⁴⁹V in the d3/2–f7/2 shell model with a contact force

⁴⁹V is modelled as seven protons and ten neutrons outside an inert ³²S core, in the finite basis of the orbits 0d3/2 and 0f7/2 at ε = 0 and 2.9 MeV. They interact only through the contact force −C b³ δ(r₁ − r₂), for oscillator orbitals of length b, with C = 80 MeV for pairs of isospin 0 and 50 MeV for isospin 1. Bound the ground-state energy E, the lowest of 4,546 levels.

Bounds are rounded outwards (lower ones down, upper ones up). Gaps come from the printed numbers.

Diagonal elements of the interaction V, in MeV:
d3/2–d3/2, J = 0…3: −1.67, −1.60, −0.33, −1.60
d3/2–f7/2, J = 2…5: −3.59, −1.20, −0.80, −1.52 (T = 0) and 0, −0.25, 0, −0.79 (T = 1)
f7/2–f7/2, J = 0…7: −2.43, −2.04, −0.58, −0.96, −0.28, −0.91, −0.14, −1.59
Between J = 0 pairs in d3/2, f7/2, V ≈ [−1.67, −1.85; −1.85, −2.43].

Average over all determinants of protons (d3/2)⁴ (f7/2)³, neutrons (d3/2)⁴ (f7/2)⁶. Pair counts times means of the unrounded V, isospin 0 then 1, are 10·(−1.6000) + 18·(−0.5556) for d3/2–d3/2, 18·(−1.5715) + 54·(−0.3274) for d3/2–f7/2 and (81/8)·(−1.2971) + 25.875·(−0.3474) for f7/2–f7/2. With Σε = 26.1, this centroid gives E ≤ −67.98.

H is the sum over 136 pairs of V + (ε₁ + ε₂)/16, whose lowest eigenvalues, with their (J, T), are at least −3.732 (0⁺, 1), −3.411 (2⁻, 0), −3.085 (1⁺, 0) and −1.803 (3⁺, 0). So E ≥ 136·(−3.732) ≥ −507.56. By Sasaki's bound one pair state holds at most (17 − 1)/2 = 8 pairs, so filling the multiplets gives E ≥ 24·(−3.732) + 40·(−3.411) + 24·(−3.085) + 48·(−1.803) ≥ −386.60.

Minimizing ⟨H⟩ over two-body density matrices that obey necessary conditions gives a lower bound. Coupled to good angular momentum, the matrix has 24 entries, with ⟨T²⟩ ≥ 15/4. D, Q and G require ⟨O†O⟩ ≥ 0 for O = aa, a†a† and a†a, and T1 and T2 require ⟨O†O + OO†⟩ ≥ 0 for a†a†a† and a†a†a, in blocks labelled by the rank, parity and isospin of O. Where a row's optimum clearly violates a block not yet imposed, one is named. The last row gives up isospin averaging, to fix exactly Z = 7 valence protons.
conditions | blocks, largest size | E ≥ | gap | violated eigenvalue | time
D | 16, 2 | −507.43 | 7847% | G(1⁺, 0): −14 | 10 ms
DQ | 32, 2 | −127.38 | 974% | G(1⁺, 0): −1.7 | 20 ms
DG | 40, 2 | −80.02 | 118% | Q(5⁺, 0): −0.18 | 30 ms
DQG | 56, 2 | −78.70 | 94% | T2(3/2⁻, 1/2): −0.20 | 40 ms
+T1 | 89, 7 | −78.68 | 93% | T2(3/2⁻, 1/2): −0.18 | 80 ms
+T2 | 128, 20 | −75.84 | 42% | – | 0.2 s
+sharp Z | 142, 40 | −75.29 | 32% | – | 0.9 s
From above, Hartree–Fock (0.2 s) gives −70.65 and diagonalization in the better parity sector (2,272 states, 0.5 s) gives −73.51. So −75.29 ≤ E ≤ −73.51 MeV, with the lower bound from the +sharp Z row, whose own certificate isn't printed. Gaps to that upper bound are shares of 5.53 MeV, the trial state's gain below the centroid.

In the trial state, the DQG certificate's squares make up its gap of 5.19 MeV (G 78%, Q 22%). Of its 24 G blocks, these matter most. Listed, from unrounded values, are the lowest eigenvalue at the DQ optimum, the MeV lost if the block is dropped, its squares' value in the trial state, and the main transitions in its leading square.
block | eigenvalue | loss | value | transitions
(1⁺, 0) | −1.70 | 4.3 | 0.45 | 80% d3/2→d3/2, 20% f7/2→f7/2
(3⁺, 0) | −1.70 | 3.5 | 0.53 | 93% f7/2→f7/2, 7% d3/2→d3/2
(5⁺, 0) | −1.70 | 2.1 | 0.48 | 100% f7/2→f7/2
(1⁺, 1) | −0.34 | 0.70 | 1.40 | 55% d3/2→d3/2, 45% f7/2→f7/2
(2⁻, 1) | −0.25 | 0.35 | 0.96 | 86% f7/2→d3/2, 14% d3/2→f7/2
(5⁻, 0) | −1.28 | 0.11 | 0.11 | 79% f7/2→d3/2, 21% d3/2→f7/2
(2⁻, 0) | −1.28 | 0.078 | 0.04 | 95% f7/2→d3/2, 5% d3/2→f7/2
(4⁻, 0) | −1.28 | 0.039 | 0.11 | 91% f7/2→d3/2, 9% d3/2→f7/2

The orbits' occupations (uncertified), and the number of pairs in the fullest J = 0 isotriplet, with I the total spin:
optimum | d3/2 | f7/2 | pairs | ⟨I²⟩
DQ | 6.43 | 10.57 | 22.16 | −456.8
DQG | 7.35 | 9.65 | 3.62 | 0.0
+T1 | 7.28 | 9.72 | 3.68 | 0.0
+T2 | 7.56 | 9.44 | 3.48 | 0.9
Hartree–Fock | 8.00 | 9.00 | 3.00 | 21.8
diagonalization | 7.75 | 9.25 | 3.18 | 15.8

Neighbouring nuclei, with the same H, have these two lower bounds and upper bound:
nucleus | DQG | +T2, proton number fixed exactly | E ≤
⁴⁷V | −68.36 | −64.71 | −62.75
⁴⁸V | −73.65 | −70.07 | −67.08
⁴⁹V | −78.70 | −75.29 | −73.51
⁵⁰V | −82.53 | −79.35 | −77.80
Removing a neutron from ⁴⁹V changes E by 3.44 to 8.21 MeV. E(⁴⁸V) + E(⁵⁰V) − 2E(⁴⁹V) is between −2.40 and 5.70, which leaves its sign open.